The quadrupole moment Θ_xx of [4]radialene from density matrices under an energy cap

[4]Radialene, C₈H₈, is the planar ring C(CH₂)–C(CH₂)–C(CH₂)–C(CH₂), numbered 1 to 4 in that order, with C5 on C1, C6 on C2, C7 on C3 and C8 on C4. The ring atoms lie on a circle in the yz plane, with z pointing from its centre to C1 and numbers increasing from +z towards +y, and outside bonds are radial (120° angles within substituents). Its bonds, and their symmetric copies, are C1–C2 = 1.50, C1–C5 = 1.34 and C–H = 1.09 Å. Ĥ is the Coulomb Hamiltonian of 8 π electrons (48 more are frozen) in 8 orbitals: π₁² π₂² π₃² π₄² of Hartree–Fock (RHF) in cc-pVDZ, and the 4 virtual π combinations closest to the STO-3G space. Its rounded integrals define a finite-basis problem, not the continuum one. Energies are in mEh, with totals counted from E(RHF) = −307.511 Eh. The Fock levels are π₁ −514, π₂ −371, π₃ −371, π₄ −297, π₅ 155, π₆ 293, π₇ 293 and π₈ 483. Percentages are uncertified weights of vectors in excitations i → a of the RHF determinant (only the largest are listed).

ψ is the lowest of 492 ¹Ag states (in D₂h), and A is the quadrupole moment Θ_xx, ½Σq(3x² − r²) over all charges q, about the centre of nuclear charge (in ea₀²). Operators are projected on these states. Enclose ⟨A⟩ in ψ by semidefinite programs over the 352 elements of the one- and two-electron density matrices, given the electron number N, the spin S and an upper bound U on the energy. Bounds are rounded outwards. Widths are taken from the printed bounds; other table entries, intermediate steps and diagnostics use unrounded values.

The one-electron matrix of A has the rounded eigenvalues 0.13, 1.01 (×2), 1.48, 8.98, 9.02 (×2), 9.28, and the nuclei and frozen electrons add −44.24. Filling the unrounded ones from either end with 4 pairs gives A₋ = −37 ≤ A ≤ A₊ = 28.4. Shell by shell, RHF gives −44.236 (nuclei and frozen electrons) + 2×1.869 (π₁) + 2×4.623 (π₂) + 2×4.623 (π₃) + 2×6.627 (π₄) ≈ −8.75. Every state has ⟨O†O⟩ ≥ 0 for O ~ aa (D), a†a† (Q) and a†a (G), and ⟨O†O + OO†⟩ ≥ 0 for aaa (T1) and a†aa (T2). For O ~ a†a that keep its spin and spatial symmetry, the eigenstate ψ also obeys 8 Brillouin equations ⟨[Ĥ, O]⟩ = 0 (B) and, being the lowest, stability, ⟨[O†, [Ĥ, O]]⟩ ≥ 0 (St). So ⟨A⟩ lies between the extremes of A over all density matrices that pass these tests and have ⟨Ĥ⟩ ≤ U; no gap is needed. With U = −103.33, from full CI, verified dual solutions give these intervals, whose widths are in units of 0.369, the distance from RHF's −8.752 to the uncertified true −8.383:
conditions | largest block | seconds | energy ≥ | ⟨A⟩ | width
D and occupations ≤ 2 | 16 | 0.40 | −2024 | [−37.0, 28.4] | 180
DQ | 16 | 0.53 | −943 | [−17.3, 5.1] | 61
DQG | 24 | 1.1 | −112.1 | [−10.5, −6.3] | 11
DQG + B | 24 | 1.1 | −112.1 | [−8.81, −7.93] | 2.4
DQG + T1 + T2 | 160 | 29 | −103.51 | [−8.68, −8.08] | 1.6
DQG + T1 + T2 + B | 160 | 26 | −103.51 | [−8.44, −8.32] | 0.33

B removes 79% of the DQG width. It cannot raise the energy bound, since the relaxed set is closed under orbital rotations. T1 and T2 take the distance from that bound to U from 8.77 to 0.18, for which a square-root law predicts a width of 4.2×√(0.18/8.77) ≈ 0.60; it is 0.6. Keeping occupations between 0 and 2, DQG + B gives [−9.0, −7.7] without D, [−8.85, −7.85] without Q and [−11.9, 3.6] without G.

On states of this N and S, with the squares O†O sorted by O's spin, the DQG certificates read, with rounded multipliers, A + 10.5 ⪰ 0.117(U − Ĥ) + squares, whose mean in ψ includes 58% from singlet G, 16% from triplet G and 13% from singlet D; and −6.3 − A ⪰ 0.119(U − Ĥ) + squares, whose mean in ψ includes 58% from singlet G, 17% from singlet D and 14% from triplet G. DQG's extreme one-electron density matrices (uncertified) differ most in:
element | of A | at the minimum | in ψ | at the maximum
π₂–π₆ | 3.99 | −0.074 | −0.002 | 0.076
π₃–π₇ | 3.99 | −0.074 | −0.002 | 0.076
π₁–π₅ | 3.59 | −0.081 | 0.023 | 0.048
π₄–π₈ | 3.48 | −0.041 | −0.012 | 0.066
The minimum has |⟨[Ĥ, O]⟩| = 130 for the rotation of π₂ into π₆, and a violated doublet T2 condition, led by a†(π₃) a(π₂) a(π₅). The maximum has |⟨[Ĥ, O]⟩| = 120 for the rotation of π₂ into π₆, and a violated doublet T2 condition, led by a†(π₇) a(π₇) a(π₃).

Looser caps give these intervals, beside the extremes over genuine states under the same cap:
cap U | all ¹Ag states (uncertified) | DQG | DQG + B | DQG + B + St
none | – | [−37.0, 28.4] | [−26.4, 19.6] | [−16.5, 6.3]
0 (RHF) | [−15.5, −1.1] | [−15.8, −0.8] | [−9.9, −6.1] | [−9.9, −6.1]
−94.0 (CISD) | [−10.5, −6.2] | [−11.4, −5.4] | [−9.0, −7.6] | [−9.0, −7.6]
−103.33 (full CI) | [−8.44, −8.33] | [−10.5, −6.3] | [−8.81, −7.93] | [−8.81, −7.93]

Under the RHF and CISD caps, DQG + B gives a narrower interval than perfect knowledge of which density matrices belong to states would. With no cap, B and St leave 35% of DQG's interval, and B alone 70%. The RHF value, −8.752, is first excluded by DQG + T1 + T2, and DQG + T1 + T2 + B proves that correlation in this space raises ⟨A⟩ by 0.31 to 0.44 ea₀². ⟨A⟩ is negative, as DQG is the first to prove.